Sturmian bounds for HeH₇⁸⁺ as a piece of the simple cubic lattice

Nuclei 1–8, of charges 1, 2, 1, 1, 1, 1, 1, 1, are fixed at (0,0,0), (0,0,1), (0,1,1), (1,0,0), (1,0,1), (1,1,1), (2,0,0) and (2,1,1). An electron in ℝ³, at distances r₁, …, r₈ from them, has H = −½Δ − 1/r₁ − 2/r₂ − 1/r₃ − … − 1/r₈ in atomic units. We enclose its ground energy E.

Bounds are rounded outwards (lower ones down, upper ones up), and the ratios Mv/v up for E's lower bound and down for its upper one. Gaps and percentages of −E come from the printed bounds.

The point group Cs makes the sites within {1,3}, {4,6} and {7,8} equivalent. The table gives the distances Rᵢⱼ, the potential of the other charges Zⱼ, and ⟨H⟩ (rounded up) in each nucleus's own 1s orbital. Distances, overlaps and matrices are shown rounded, but used unrounded.
site | to 1 | to 2 | to 3 | to 4 | to 5 | to 6 | to 7 | to 8 | Σ Zⱼ/Rᵢⱼ | 1s energy
1 | 0 | 1 | 1.41 | 1 | 1.41 | 1.73 | 2 | 2.45 | 5.90 | −5.29
2 | 1 | 0 | 1 | 1.41 | 1 | 1.41 | 2.24 | 2.24 | 5.31 | −7.12
4 | 1 | 1.41 | 1.73 | 0 | 1 | 1.41 | 1 | 1.73 | 6.28 | −5.56
5 | 1.41 | 1 | 1.41 | 1 | 0 | 1 | 1.41 | 1.41 | 6.83 | −5.84
7 | 2 | 2.24 | 2.45 | 1 | 1.41 | 1.73 | 0 | 1.41 | 4.79 | −4.70
Site 2 gives E ≤ −7.12, and merging all 9 units of charge gives E ≥ −40.5.

In the inner product of −½Δ + k²/2, k/rᵢ = Σₙ Pᵢₙ/n, where Pᵢₙ projects on the n² Sturmians of shell n about site i (hydrogen orbitals, all with exponent k). So H ≥ −k²/2 exactly when K = Σ ZᵢPᵢₙ/n is at most k (Birman–Schwinger). Past shell N, replacing 1/n by 1/(N+1) raises K and gives a lower bound on E, while replacing it by 0 gives an upper bound. As Σₙ Pᵢₙ = 1, either leaves a finite matrix.

For N = 1, K ≤ 4.5 + ½Σ ZᵢPᵢ₁, and that sum's nonzero eigenvalues are those of Mᵢⱼ = S(Rᵢⱼ)Zⱼ, with the overlap S(R) = (1+kR)e^(−kR). For a positive v, the top one lies between the least and greatest (Mv)ᵢ/vᵢ (Collatz–Wielandt). At k = 5.6, S(1) = 0.024, S(1.41) = 0.0032, S(1.73) = 0.00066 and the rest are under 0.0005. Here are M, with its columns summed over equivalent sites, and a v:
M | 1,3 | 2 | 4,6 | 5 | 7,8 | v | Mv/v
1 | 1.003 | 0.049 | 0.025 | 0.003 | <0.001 | 1 | 1.081
2 | 0.049 | 2 | 0.006 | 0.024 | <0.001 | 1 | 2.080
4 | 0.025 | 0.006 | 1.003 | 0.024 | 0.025 | 1 | 1.085
5 | 0.006 | 0.049 | 0.049 | 1 | 0.006 | 1 | 1.111
7 | <0.001 | <0.001 | 0.025 | 0.003 | 1.003 | 1 | 1.032
So K ≤ 4.5 + 2.080/2 ≤ 5.6, and E ≥ −15.68.
For the upper bound, K ≥ Σ ZᵢPᵢ₁. At k = 2.55, S(1) = 0.277, S(1.41) = 0.125, S(1.73) = 0.065, S(2) = 0.037, S(2.24) = 0.022 and S(2.45) = 0.014. Here are M, with its columns summed over equivalent sites, and a v:
M | 1,3 | 2 | 4,6 | 5 | 7,8 | v | Mv/v
1 | 1.125 | 0.554 | 0.343 | 0.125 | 0.051 | 6 | 2.589
2 | 0.554 | 2 | 0.250 | 0.277 | 0.045 | 11 | 2.600
4 | 0.343 | 0.250 | 1.125 | 0.277 | 0.343 | 5 | 2.611
5 | 0.250 | 0.554 | 0.554 | 1 | 0.250 | 7 | 2.553
7 | 0.051 | 0.045 | 0.343 | 0.125 | 1.125 | 2 | 2.819
So K reaches 2.553 ≥ 2.55, and E ≤ −3.25125.

More shells, with k tuned, give these bounds in interval arithmetic. Only functions invariant under Cs are needed, as the ground state is positive.
N | functions | tail 9/(N+1) | lower | upper | gap/(−E) | time
1 | 5 | 9/2 | −15.2 | −3.3 | 154% | 20 ms
2 | 23 | 3 | −9.70 | −5.18 | 58% | 20 ms
3 | 62 | 9/4 | −8.29 | −6.60 | 22% | 20 ms
4 | 130 | 9/5 | −7.95 | −7.30 | 8.4% | 30 ms
6 | 385 | 9/7 | −7.81 | −7.67 | 1.8% | 0.1 s
8 | 852 | 1 | −7.784 | −7.731 | 0.68% | 0.6 s
10 | 1595 | 9/11 | −7.775 | −7.747 | 0.36% | 2.6 s
From N = 6 to 10 the gap falls like N^−3.2. The upper bound passes site 2's −7.12 by N = 4. An uncertified Ritz calculation in 389 Gaussians gives −7.765.

A cut only misprices the weight beyond it. Here, uncertified, are the N = 10 trial state's weights ⟨Pᵢₙ⟩ in percent, the Gaussians' ⟨1/rᵢ⟩ = −∂E/∂Zᵢ, and the same derivative of the N = 2 lower bound.
site | n=1 | 2 | 3 | 4 | 5 | 6 | 7 | n>7 | ⟨1/rᵢ⟩ | at N=2
1 | 8.7 | 28.9 | 39.6 | 17.8 | 2.3 | 1.0 | 0.4 | 1.3 | 1.03 | 1.46
2 | 42.7 | 34.0 | 17.7 | 4.5 | 0.6 | 0.2 | 0.1 | 0.2 | 1.68 | 3.88
4 | 8.1 | 24.1 | 35.9 | 22.5 | 4.7 | 1.7 | 0.8 | 2.2 | 0.962 | 1.36
5 | 19.9 | 39.2 | 30.2 | 7.3 | 1.3 | 0.7 | 0.3 | 1.1 | 1.27 | 1.48
7 | 0.6 | 3.9 | 14.2 | 27.1 | 27.4 | 14.7 | 4.8 | 7.3 | 0.572 | 1.33
So ⟨−½Δ⟩ ≈ −7.765 + 2×1.03 + 2×1.68 + 2×0.962 + 1.27 + 2×0.572 ≈ 2.0. Cutting only some sites from 8 shells to 2 drops the lower bound from −7.784 to −8.473 for {7,8} (8.9% of −E), −8.030 for {4,6} (3.2%), −7.929 for {1,3} (1.9%), −7.825 for {5} (0.53%) and −7.817 for {2} (0.43%).

Changing the charge of {4,6}, at N = 8:
charge | E
0.25 | [−6.444, −6.381]
0.5 | [−6.871, −6.812]
0.75 | [−7.317, −7.260]
1 | [−7.784, −7.731]
1.25 | [−8.277, −8.229]
1.5 | [−8.804, −8.758]
E is concave in it, with slope −2⟨1/r₄⟩. So the chords from 1 to 0.5 and 1.5 prove 0.86 ≤ ⟨1/r₄⟩ ≤ 1.08.